Testing whether energies add for a linear rotor in an axial field

(a) A linear rotor has H = L² + V with V = −2 cos θ + 10 cos²θ, in units of its rotational constant. E₀ is its lowest energy. The ground state has no node, so work among functions of θ alone. Here ∇²ψ = ψ″ + ψ′ cot θ, with weight sin θ. With c = cos θ ∈ [−1, 1], V = 10c² − 2c. Let e₁ and e₂ be the corresponding energies with V replaced by V₁ = −2c and by V₂ = 10c². Prove or refute the claim E₀ ≥ e₁ + e₂.
(b) As in (a), with V = −10 cos θ + 10 cos²θ (which becomes 10c² − 10c) and V₁ = −10c.

Bounds are rounded outwards (lower ones down, upper ones up). Percentages and bounds on e₁ + e₂ come from the rounded numbers as printed.

(a) Adding the two Hamiltonians counts the kinetic energy twice, so the claim is not automatic. For real W(θ), integrating ‖ψ′ + Wψ‖² by parts gives H = A†A + U, with A = d/dθ + W and U = V + div W − W², where div W = W′ + W cot θ. As A†A ≥ 0, H ≥ inf U, and a number lies under U if the difference can be written with no negative term.

For V₁. Take ψ = 1 + c, so that ψ′ = −sin θ. Averaging over the normalized measure, ⟨cⁿ⁺²⟩/⟨cⁿ⟩ = (n + 1)/(n + 3) and odd moments vanish, so ⟨c²⟩ = 1/3. Then
  norm = ⟨c² + 2c + 1⟩ = 1/3 + 1 = 4/3
  kinetic = ⟨−c² + 1⟩ = −1/3 + 1 = 2/3
  potential = ⟨−2c³ − 4c² − 2c⟩ = −4/3
and e₁ ≤ (2/3 − 4/3)/(4/3) = −1/2 = −0.5.

For V₂. Take ψ = 1 − 3c²/4, so that ψ′ = (3c/2) sin θ. Averaging over the normalized measure, ⟨cⁿ⁺²⟩/⟨cⁿ⟩ = (n + 1)/(n + 3) and odd moments vanish, so ⟨c²⟩ = 1/3, ⟨c⁴⟩ = 1/5 and ⟨c⁶⟩ = 1/7. Then
  norm = ⟨9c⁴/16 − 3c²/2 + 1⟩ = 9/80 − 1/2 + 1 = 49/80
  kinetic = ⟨−9c⁴/4 + 9c²/4⟩ = −9/20 + 3/4 = 3/10
  potential = ⟨45c⁶/8 − 15c⁴ + 10c²⟩ = 45/56 − 3 + 10/3 = 191/168
and e₂ ≤ (3/10 + 191/168)/(49/80) = 2414/1029 < 2.346.

For V. With W = (bc + a) sin θ, U = b²c⁴ + 2abc³ + (a² − b² + 3b + 10)c² + (−2ab + 2a − 2)c − a² − b, and inf U is largest near a = 0.347 and b = −2.19. For W = (1/3 − 13c/6) sin θ,
  div W = −13c²/2 + 2c/3 + 13/6 and W² = −169c⁴/36 + 13c³/9 + 55c²/12 − 13c/9 + 1/9
  U = 169c⁴/36 − 13c³/9 − 13c²/12 + c/9 + 37/18
  U − 19/10 = 169c⁴/36 − 13c³/9 − 13c²/12 + c/9 + 7/45 = (169/36)(c² − 2c/13 − 1/6)² + (10/27)(c − 7/40)² + 179/12960 ≥ 0
so E₀ ≥ 19/10 = 1.9.

So e₁ + e₂ ≤ 1.846 < 1.900 ≤ E₀, and the claim is true here. Numerically (uncertified) e₁ ≈ −0.5573, e₂ ≈ 2.3050 and E₀ ≈ 2.1747, so the sum is off by 19% of the zero-point energy (2.27).

(b) For V₁. Take ψ = 1 + 4c + 4c², so that ψ′ = (−8c − 4) sin θ. Averaging over the normalized measure, ⟨cⁿ⁺²⟩/⟨cⁿ⟩ = (n + 1)/(n + 3) and odd moments vanish, so ⟨c²⟩ = 1/3 and ⟨c⁴⟩ = 1/5. Then
  norm = ⟨16c⁴ + 32c³ + 24c² + 8c + 1⟩ = 16/5 + 8 + 1 = 61/5
  kinetic = ⟨−64c⁴ − 64c³ + 48c² + 64c + 16⟩ = −64/5 + 16 + 16 = 96/5
  potential = ⟨−160c⁵ − 320c⁴ − 240c³ − 80c² − 10c⟩ = −64 − 80/3 = −272/3
and e₁ ≤ (96/5 − 272/3)/(61/5) = −1072/183 < −5.85.

For V₂. Take ψ = 1 − 3c²/4, so that ψ′ = (3c/2) sin θ. Averaging over the normalized measure, ⟨cⁿ⁺²⟩/⟨cⁿ⟩ = (n + 1)/(n + 3) and odd moments vanish, so ⟨c²⟩ = 1/3, ⟨c⁴⟩ = 1/5 and ⟨c⁶⟩ = 1/7. Then
  norm = ⟨9c⁴/16 − 3c²/2 + 1⟩ = 9/80 − 1/2 + 1 = 49/80
  kinetic = ⟨−9c⁴/4 + 9c²/4⟩ = −9/20 + 3/4 = 3/10
  potential = ⟨45c⁶/8 − 15c⁴ + 10c²⟩ = 45/56 − 3 + 10/3 = 191/168
and e₂ ≤ (3/10 + 191/168)/(49/80) = 2414/1029 < 2.35.

For V. With W = ac² sin θ, U = a²c⁶ − a²c⁴ + 4ac³ + 10c² − (2a + 10)c, and inf U is largest near a = −0.885. For W = −c² sin θ,
  div W = 2c − 4c³ and W² = c⁴ − c⁶
  U = c⁶ − c⁴ − 4c³ + 10c² − 8c
  U + 7/3 = c⁶ − c⁴ − 4c³ + 10c² − 8c + 7/3 = (c − 2/3)²[c²(c + 2/3)² + (1 − c)(c/9 + 115/27) + 5/81] + (301/729 − 32c/81) ≥ 0
so E₀ ≥ −7/3 > −2.34.

So e₁ + e₂ ≤ −3.50 < −2.34 ≤ E₀, and the claim is true here. Numerically (uncertified) e₁ ≈ −6.045, e₂ ≈ 2.305 and E₀ ≈ −0.693, so the sum is off by 168% of the zero-point energy (1.81).